A ring of 21 squares around 1/3 of a flux quantum

· A · · · · ·
B C D E F G H
I ○ ○ ○ ○ J ·
K L ○ M N O ·
P Q R S T U ·

A flux f = 1/3 threads the hole ○, and the lettered unit squares are field-free, with Neumann walls. Bound the lowest eigenvalue λ₁ of the continuum magnetic Laplacian.

Bounds, including those on the difference between two levels, are rounded outwards (lower ones down, upper ones up). Gaps and that difference come from the printed bounds.

For an upper bound, let ψ have constant modulus, and let its phase change only across the strips from the hole to the outside: D, E, F, I, J and R of length 1; AC, KL, LQ, MS and NT of length 2; MNO of length 3. They cross at right angles in L, M and N, and add like resistors, to Σ1/length = 53/6, so λ₁ ≤ (2π/3)²/(21×53/6) ≤ 0.0237.

From below, split ψ into its means on the squares and a remainder, which costs at least π². That gives 1/λ₁ ≤ 1/a + 1/π², where a is the lowest level of the squares' graph Laplacian, with the phase 2π/3 on QR. Less 0.0153, that matrix has these Gaussian pivots:

square | neighbours | diagonal | pivot
A | C | 0.9847 | 0.985
B | C I | 1.9847 | 1.985
C | A B D | 2.9847 | 1.465
D | C E | 1.9847 | 1.302
E | D F | 1.9847 | 1.217
F | E G | 1.9847 | 1.163
G | F H J | 2.9847 | 2.125
H | G | 0.9847 | 0.514
I | B K | 1.9847 | 1.088
J | G O | 1.9847 | 1.057
K | I L P | 2.9847 | 2.043
L | K Q | 1.9847 | 1.495
M | N S | 1.9847 | 1.985
N | M O T | 2.9847 | 2.481
O | J N U | 2.9847 | 1.622
P | K Q | 1.9847 | 1.329
Q | L P R | 2.9847 | 0.983
R | Q S | 1.9847 | 0.968
S | M R T | 2.9847 | 1.338
T | N S U | 2.9847 | 1.335
U | O T | 1.9847 | 0.0011

All 21 are positive, so a > 0.0153 and λ₁ ≥ 0.0152. On Crouzeix–Raviart triangles of diameter h:

h | edges | Liu's bound | linear Ritz | gap/Ritz | time
1 | 144 | 0.0165 | 0.0200 | 18% | 20 ms
1/2 | 540 | 0.0174 | 0.0188 | 7.4% | 50 ms
1/4 | 2088 | 0.01780 | 0.01835 | 3.0% | 80 ms
1/8 | 8208 | 0.01796 | 0.01818 | 1.2% | 0.3 s

Given Liu's bound on a higher level, Lehmann–Goerisch with quartic elements encloses two.

f | graph bound | given | λ₁ | λ₂ | strips' bound
1/10 | 0.00139 | λ₃ ≥ 0.195 | 0.001651 to 0.001652 | 0.1287 to 0.1288 | 2π²/9275 ≤ 0.00213
1/5 | 0.00557 | λ₃ ≥ 0.226 | 0.006581 to 0.006582 | 0.1043 to 0.1044 | 8π²/9275 ≤ 0.00852
3/10 | 0.0123 | λ₃ ≥ 0.259 | 0.01469 to 0.01470 | 0.08126 to 0.08127 | 18π²/9275 ≤ 0.0192
1/3 | 0.0152 | λ₃ ≥ 0.271 | 0.01806 to 0.01807 | 0.07417 to 0.07419 | 8π²/3339 ≤ 0.0237
2/5 | 0.0217 | λ₃ ≥ 0.293 | 0.02562 to 0.02563 | 0.06119 to 0.06120 | 32π²/9275 ≤ 0.0341
9/20 | 0.0268 | λ₃ ≥ 0.31 | 0.03147 to 0.03148 | 0.05303 to 0.05304 | 81π²/18550 ≤ 0.0431
1/2 | 0.0298 | λ₃ ≥ 0.32 | 0.03484 to 0.03485 | 0.04889 to 0.04890 | 2π²/371 ≤ 0.0533

At f = 1/2 they avoid crossing by 0.0140 to 0.0141, and the lower quartic state has these probabilities, in percent and uncertified:

   ·  0.5    ·    ·    ·    ·    ·
 1.4  0.5 <0.1  0.6  2.1  3.9  4.4
 2.8    ○    ○    ○    ○  5.5    ·
 4.8  5.6    ○  8.4  8.0  7.4    ·
 5.7  6.3  7.4  8.2  8.3  8.2    ·